Hydrogen in a hard sphere with a trigonal field and a magnetic field

In atomic units and without spin, H = ½(p + A)² − 1/r + (x³ − 3xy²), with A = ½(−y, x, 0), in the continuum ball r < 2, with ψ = 0 at its wall. Enclose E, the lowest level with L_z ≡ 0 mod 3 and odd parity in z. Levels are counted within that sector.

Bounds are rounded outwards (lower ones and floors down, upper ones up). Gaps come from the printed numbers.

Split off U = (x³ − 3xy²) + 0.125(x² + y²), which is at least −8 in the ball. The rest, including ½L_z, separates, and local energies bound its first levels:
level | orbital (m) | at least | with U = −8
1 | 2p (0) | 1.576 | −6.424
2 | 4f (0) | 5.342 | −2.658
3 | 5g (−3) | 6.146 | −1.854
4 | 3p (0) | 6.269 | −1.731
5 | 5g (3) | 9.146 | 1.146
6 | 6h (0) | 10.245 | 2.245
7 | 7i (−3) | 11.639 | 3.639
8 | 5f (0) | 12.631 | 4.631
9 | 8k (−6) | 13.326 | 5.326
10 | 4p (0) | 13.510 | 5.510
11 | 7i (3) | 14.639 | 6.639

Try f = r(2 − r)Y(1, 0), where Y(ℓ, m) are normalized spherical harmonics with Condon–Shortley signs.
  (x³ − 3xy²)Y(1, 0) = r³[−(2√105/105)Y(4, 3) + (2√105/105)Y(4, −3)], and ⟨r³⟩ = 7/3.
  (x² + y²)Y(1, 0) = r²[(2/5)Y(1, 0) − (2√21/35)Y(3, 0)], and ⟨r²⟩ = 5/3.
With ⟨½p²⟩ = 21/8 and ⟨1/r⟩ = 7/8, E ≤ 2.625 − 0.875 + 1/12 ≤ 1.834, and the variance is 2.873. Temple's bound E ≥ ⟨H⟩ − variance/(ρ − ⟨H⟩) needs a floor ρ under level 2 but above ⟨H⟩, and −2.658 is too low.

To raise it, replace U by sU − 8(1 − s), so that every level rises with s. A floor ρ for one level then stays valid at larger s. There, each negative root of (H − ρ)v = μ(H − ρ)²v in a basis gives a floor ρ + 1/μ for one of the levels below (Lehmann). With 190 polynomials, and each s chosen beforehand from their Ritz values:
s | floor used | new floors, from level 1 | seconds, given the matrices
0.1 | 6.639 for level 11 | −5.618, −1.855, −1.046, −0.910, 1.964, 3.054, 4.456, 5.439, 6.149, 6.315 | 0.01
0.15 | 6.149 for level 9 | −5.215, −1.459, −0.649, −0.491, 2.372, 3.455, 4.865, 5.842 | 0.01
0.25 | 5.842 for level 8 | −4.411, −0.678, 0.140, 0.358, 3.187, 4.250, 5.680 | 0.01
0.4 | 5.680 for level 7 | −3.207, 0.468, 1.320, 1.642, 4.405, 5.427 | 0.01
0.5 | 5.427 for level 6 | −2.406, 1.217, 2.108, 2.499, 5.213 | 0.01
0.8 | 5.213 for level 5 | −0.012, 3.409, 4.482, 5.059 | 0.01
0.85 | 5.059 for level 4 | 0.385, 3.768, 4.879 | 0.01
0.95 | 4.879 for level 3 | 1.180, 4.480 | 0.01
With ρ = 4.480 as the floor for level 2, the single function f gives about 1.8333 − 2.873/2.647, so E ≥ 0.7. Four orthogonal functions, each normalized, do better:
function | row of H | row of H² | coefficient
r(2 − r)Y(1, 0) | 1.8333, 1.0070, −0.5462, 0.5462 | 6.2339, 16.0633, −7.8150, 6.1763 | 50
r(2 − r)(r − 5/4)Y(1, 0) | 1.0070, 7.1291, −0.5440, 0.5440 | 16.0633, 86.4981, −13.3974, 11.7654 | −10
r⁴(2 − r)Y(4, 3) | −0.5462, −0.5440, 10.8286, 0 | −7.8150, −13.3974, 176.7109, −2.1135 | 1
r⁴(2 − r)Y(4, −3) | 0.5462, 0.5440, 0, 7.8286 | 6.1763, 11.7654, −2.1135, 120.7394 | −1
That mixture has ⟨H⟩ ≈ 4220.3372/2602 ≈ 1.6220, ⟨H²⟩ ≈ 7577.0633/2602 ≈ 2.9120 and variance 0.281, so 1.523 ≤ E ≤ 1.622.

Lehmann's lower bound is Temple's for the best mixture. Here it and Ritz's upper bound use polynomials in r, x, y and z that vanish at the wall, and Δ ≈ 3.26 is the distance to level 2.
degree | functions | Lehmann from 4.480 | Ritz | gap/Δ | seconds, given the matrices
2 | 1 | 0.7 | 1.9 | 0.37 | 0.003
3 | 2 | 1.50 | 1.65 | 0.046 | 0.003
4 | 4 | 1.50 | 1.65 | 0.046 | 0.003
5 | 8 | 1.550 | 1.593 | 0.013 | 0.003
6 | 13 | 1.5725 | 1.5782 | 0.0017 | 0.003
8 | 30 | 1.5740 | 1.5770 | 9.2e-4 | 0.004
10 | 57 | 1.57647 | 1.57659 | 3.7e-5 | 0.005
12 | 98 | 1.5765640 | 1.5765706 | 2.0e-6 | 0.008
15 | 190 | 1.576570259 | 1.576570335 | 2.3e-8 | 0.02
The first floor, −2.658, is below E itself.

The best function has ⟨x³ − 3xy²⟩ ≈ −0.150 (f has 0) and ⟨x² + y²⟩ ≈ 0.596 (f has 0.667), and its largest weights are 0.9862 on Y(1, 0), 0.0097 on Y(4, −3), 0.0036 on Y(4, 3), 3.2e-4 on Y(3, 0) and 9.8e-5 on Y(7, −6) (uncertified).

Scaling the applied fields:
factor | steps in s | level 2's floor before | after | lower | upper
0.1 | 1 | 4.542 | 5.338 | 1.57607 | 1.57608
0.3 | 3 | 2.942 | 5.306 | 1.57650 | 1.57651
0.7 | 5 | −0.258 | 5.117 | 1.57768 | 1.57769
1 | 8 | −2.658 | 4.480 | 1.57657 | 1.57658
At factor 1.3 no bound was found.